The 3dδ level of FB¹³⁺ at R = 1.5 bohr

An electron in ℝ³ has H = −½Δ − 9/r_A − 5/r_B in atomic units, with A and B fixed 1.5 apart. In ξ = (r_A+r_B)/1.5 and η = (r_B−r_A)/1.5, 3dδ has axial angular momentum m = 2, no node in ξ and no node in η. We enclose the 3dδ eigenvalue E.

Bounds are rounded outwards (lower ones down, upper ones up). Gaps and percentages come from the printed numbers, unless stated otherwise.

At R = 0 the level is the 3d state of charge 14, at −98/9. At large R, 3dδ becomes A's n = 3 parabolic state with n₁ = 0, n₂ = 0, at −9/2.

With E = −(8/9)p², 2r_Ar_B(H−E) splits into
X = −∂(ξ²−1)∂ + 4/(ξ²−1) + p²(ξ²−1) − 21ξ on ξ > 1 and Y = −∂(1−η²)∂ + 4/(1−η²) + p²(1−η²) − 6η on |η| < 1.
Let α be X's lowest eigenvalue, and β Y's lowest. Both grow with p, and they cancel at the p of 3dδ. So any p and λ with α ≥ λ ≥ −β prove E ≥ −(8/9)p², and the reverse inequalities prove the reverse.

For a lower bound take p = 2.94 and λ = −11.5, and put ν = 21/2p = 25/7 and x = 5.88(ξ−1). Expand in Laguerre functions, f = x e^(−x/2) Σ cₖLₖ⁽²⁾(x), whose squared norms go as the binomials C(k+2,2). X is the diagonal 11.76(k+3/2) − ν(ν−1) − 21, plus D†D with D = x d/dx + x/2 − 18/7, minus 11.76/(x+11.76). D†D is a sum of squares that link neighbouring k. The last term is −1 plus more squares, since f²x/(x+11.76) is the minimum of (f−d)² + xd²/11.76 over a second series d with coefficients dₖ. Dropping the squares that reach k ≥ 2 can only lower X + 11.5. It leaves a diagonal tail ≥ 21.4 and this form, exact in the proof and rounded here:
−2.044c₀² + 29.15c₁² + (1.571c₀ + 3c₁)² + (c₀ − d₀)² + 3(c₁ − d₁)² + 0.2551(d₀ − d₁)².
Gaussian elimination, here and below on the exact form, gives the pivots 1.26 (d₀), 0.629 (c₀), 3.14 (d₁), 5.12 (c₁). Each negative one counts an eigenvalue under λ, and with no negative pivot, α ≥ −11.5.

On series Σ (2l+1)uₗPₗ⁽²⁾(η) of associated Legendre functions, Y − 11.5 has the form Σ C(l+2,4)[(2l+1)(l²+l−17.5)uₗ² + 6(l+3)(uₗ−uₗ₊₁)² + 8.6436(l+3)(l+4)(uₗ−uₗ₊₂)²/(2l+3)]. Dropping the squares that reach l ≥ 6 leaves a tail ≥ 24.5 and this symmetric 4×4 band matrix:
l | diagonal | to l+1 | to l+2 | pivot
2 | 9.544 | −30 | −37.04 | 9.54
3 | 219.2 | −180 | −201.7 | 125
4 | 1185 | −630 | – | 337
5 | 5644 | – | – | 1672
With no negative pivot, β ≥ 11.5 and E ≥ −(8/9)(2.94)² ≥ −7.69.

For an upper bound keep every square, but set the coefficients with k ≥ 2 or l ≥ 6 to zero, which can only raise α and β. At p = 2.9, λ = −11.8 and ν = 105/29, X + 11.8 gives
−2.289c₀² + 27.93c₁² + (1.621c₀ + 3c₁)² + 3(0.6207c₁)² + (c₀ − d₀)² + 3(c₁ − d₁)² + 0.2586(d₀ − d₁)² + 1.034d₁²,
which is about −1.7 at (d₀, c₀, d₁, c₁) = (6, 8, 0, −1), so α < −11.8. Y − 11.8 gives Σ C(l+2,4)[(2l+1)(l²+l−17.8)uₗ² + 6(l+3)(uₗ−uₗ₊₁)² + 8.41(l+3)(l+4)(uₗ−uₗ₊₂)²/(2l+3)], which is about −1498 at (u₂, u₃, u₄, u₅) = (100, 19, 4, 1). So β < 11.8 and E < −7.47.

Keeping N Laguerre and L Legendre terms, and tuning p, gives these bounds on E. The spreads are the distances between the two bounds on α, and on β, at the true p.
N | L | α spread | β spread | lower | upper | gap/(−E) | time
0 | 0 | – | – | −16.2 | none | – | 6 ms
2 | 2 | 0.02 | 8 | −12.3 | −7.3 | 67% | 8 ms
2 | 4 | 0.02 | 0.3 | −7.63 | −7.49 | 1.9% | 8 ms
2 | 6 | 0.02 | 0.001 | −7.5092 | −7.5026 | 0.088% | 7 ms
3 | 6 | 2×10⁻⁵ | 0.001 | −7.50447 | −7.50407 | 0.0053% | 8 ms
3 | 8 | 2×10⁻⁵ | 1×10⁻⁶ | −7.5040967 | −7.5040880 | 0.00012% | 7 ms
4 | 8 | 3×10⁻⁷ | 1×10⁻⁶ | −7.50409080 | −7.50409020 | 8.0×10⁻⁶% | 8 ms
The first row, with no squares, solves 6p + 10.5/p − 110.25/p² = 22. With long cuts but one whole group of squares omitted, the bound is −11.5 without p²(1−η²) (53% too low), −9.20 without 6(1−η) (23% too low), −8.12 without D†D (8.2% too low) and −7.584 without the differences of the dₖ (1.1% too low).

Uncertified, the eigenfunctions of X and Y for 3dδ have ⟨ξ⟩ = 1.653, ⟨ξ²⟩ = 2.863, ⟨η⟩ = 0.378 and ⟨η²⟩ = 0.258. So ⟨1/r_A⟩ = (4/3)(1.653 + 0.378)/(2.863 − 0.258) = 1.04, ⟨1/r_B⟩ = (4/3)(1.653 − 0.378)/(2.863 − 0.258) = 0.653. Their unrounded values give ⟨−½Δ⟩ = 5.11 and, by the virial theorem, dE/dR = 1.6.

Changing the number of η nodes from 0, cuts that reach a gap of 0.01% before rounding give:
level | ξ, η nodes | p | N | L | E
3dδ | 0, 0 | 2.9 | 3 | 6 | [−7.5045, −7.5040]
4fδ | 0, 1 | 2.5 | 3 | 7 | [−5.6527, −5.6526]
5gδ | 0, 2 | 2.1 | 4 | 7 | [−4.0187, −4.0185]
6hδ | 0, 3 | 1.8 | 5 | 8 | [−2.8030, −2.8029]
7iδ | 0, 4 | 1.5 | 6 | 8 | [−2.0390, −2.0388]